A nuclear rotor with a frozen quasiparticle at spin 17/2: bounds from sums of squares

A rigid core with rotational constants a_k = 5, 2, 3 carries a fixed angular momentum j = (0, 0, 11/2). Its energy is Σ a_k (S_k − j_k)², less the constant 90.75. On the 18 states of S = 17/2, with [S_x, S_y] = iS_z,
H = 5 S_x² + 2 S_y² + 3 S_z² − 33 S_z.
Bound the lowest eigenvalue E.

Bounds are rounded outwards (lower ones down, upper ones up). Gaps and percentages come from the printed numbers, unless stated otherwise.

A coherent state along the unit vector n has ⟨S_x²⟩ = 68 n_x² + 4.25, so ⟨H⟩ = 340 n_x² + 136 n_y² + 204 n_z² − 280.5 n_z + 42.5. At n = (0, 0, 1), E ≤ −34.00. At the unrounded minimum the curvatures of ⟨H⟩/S are 17.00 and 65.00, so harmonic fluctuations would lower its −34.000 by (√65.00 − √17.00)²/4, to −37.879 (uncertified). With m the projection on the unrounded best n, the states m = 15/2 and 13/2 lie 41.0 and 81.0 above m = 17/2, and |⟨17/2|H|13/2⟩| ≈ 17.5. Mixing m ≥ 13/2 gives E ≤ −37.616, m ≥ 9/2 gives E ≤ −38.012 and m ≥ 1/2 gives E ≤ −38.046.

Berezin–Lieb. H is an integral over coherent-state projectors, which resolve the identity, of a function found by S_x → 9.5 n_x and S_x² → 9.5·10 n_x² − 4.75. So E is at least that function's minimum on the sphere. The function is 475 n_x² + 190 n_y² + 285 n_z² − 313.5 n_z − 47.5. Adding −128.25 (n² − 1) and completing squares, E ≥ −47.5 + 128.25 − 156.75²/156.75 ≥ −76.00.

Real squares. Adding −1.16 times the Casimir S_x² + S_y² + S_z² = 80.75 gives H − 93.67 = 3.84 S_x² + 0.84 S_y² + 1.84 S_z² − 33 S_z. Completing each square, E ≥ 93.67 − 16.5²/1.84 ≥ −54.30. Equality would need the sharp values S_x = 0, S_y = 0 and S_z ≈ 8.97, against ΔS_x ΔS_y ≥ |⟨S_z⟩|/2 ≈ 4.485.

Complex squares are positive too, and bring in the commutators:
A = 3.86 S_x + 1.82 iS_y, A†A = 14.8996 S_x² + 3.3124 S_y² − 7.0252 S_z,
B = 1.86 S_z − 15.59, B†B = 3.4596 S_z² − 57.9948 S_z + 243.0481.
With −1.14 times the Casimir,
H − 92.055 = 3.86 S_x² + 0.86 S_y² + 1.86 S_z² − 33 S_z = A†A/3.86 + B†B/1.86 + r S_y² − 15.59²/1.86,
where r = 0.86 − 1.82²/3.86 ≈ 0.0019 > 0. So E ≥ 92.055 − 15.59²/1.86 ≥ −38.62.

Diagonalization gives E ≤ −38.04692, which is about 4.05 below the best coherent state's −34.000. Gaps are shares of that 4.05. The ground state's unrounded moments give ⟨A†A/3.86⟩ ≈ 0.095, ⟨B†B/1.86⟩ ≈ 0.46 and ⟨r S_y²⟩ ≈ 0.015. The harmonic estimate is too high by 4.1%. The best sums of squares of polynomials of degree d in the spin give these bounds, beside the (uncertified) moments of their dual solutions. Each row has its own certificate, which isn't printed, so d = 1 can beat the rounded squares above.
d | operators | E ≥ | gap | ⟨S_x²⟩ | ⟨S_y²⟩ | ⟨S_z²⟩ | ⟨S_z⟩ | time
1 | 4 | −38.59878 | 14% | 1.98 | 8.84 | 69.93 | 8.36 | 20 ms
2 | 9 | −38.04695 | 0.00074% | 2.20 | 8.00 | 70.55 | 8.38 | 40 ms
exact | – | −38.04693 | – | 2.20 | 8.00 | 70.55 | 8.38 | –

For other spins, with the linear terms multiplied by S/8.5, the energy, that scale and each method's gap are below. The row S = 17/2 uses the figures above, and the others unrounded ones.
S | E ≤ | scale | Berezin–Lieb | real squares | d = 1 | d = 2
2 | 2.72 | 0.756 | 1258% | 494% | 64% | ≤0.01%
4 | −1.87 | 1.75 | 1042% | 433% | 30% | ≤0.01%
17/2 | −38.04 | 4.05 | 937% | 401% | 14% | 0.00074%
17 | −203.91 | 8.41 | 893% | 388% | 6.8% | ≤0.01%
34 | −918.16 | 17.2 | 870% | 382% | 3.4% | ≤0.01%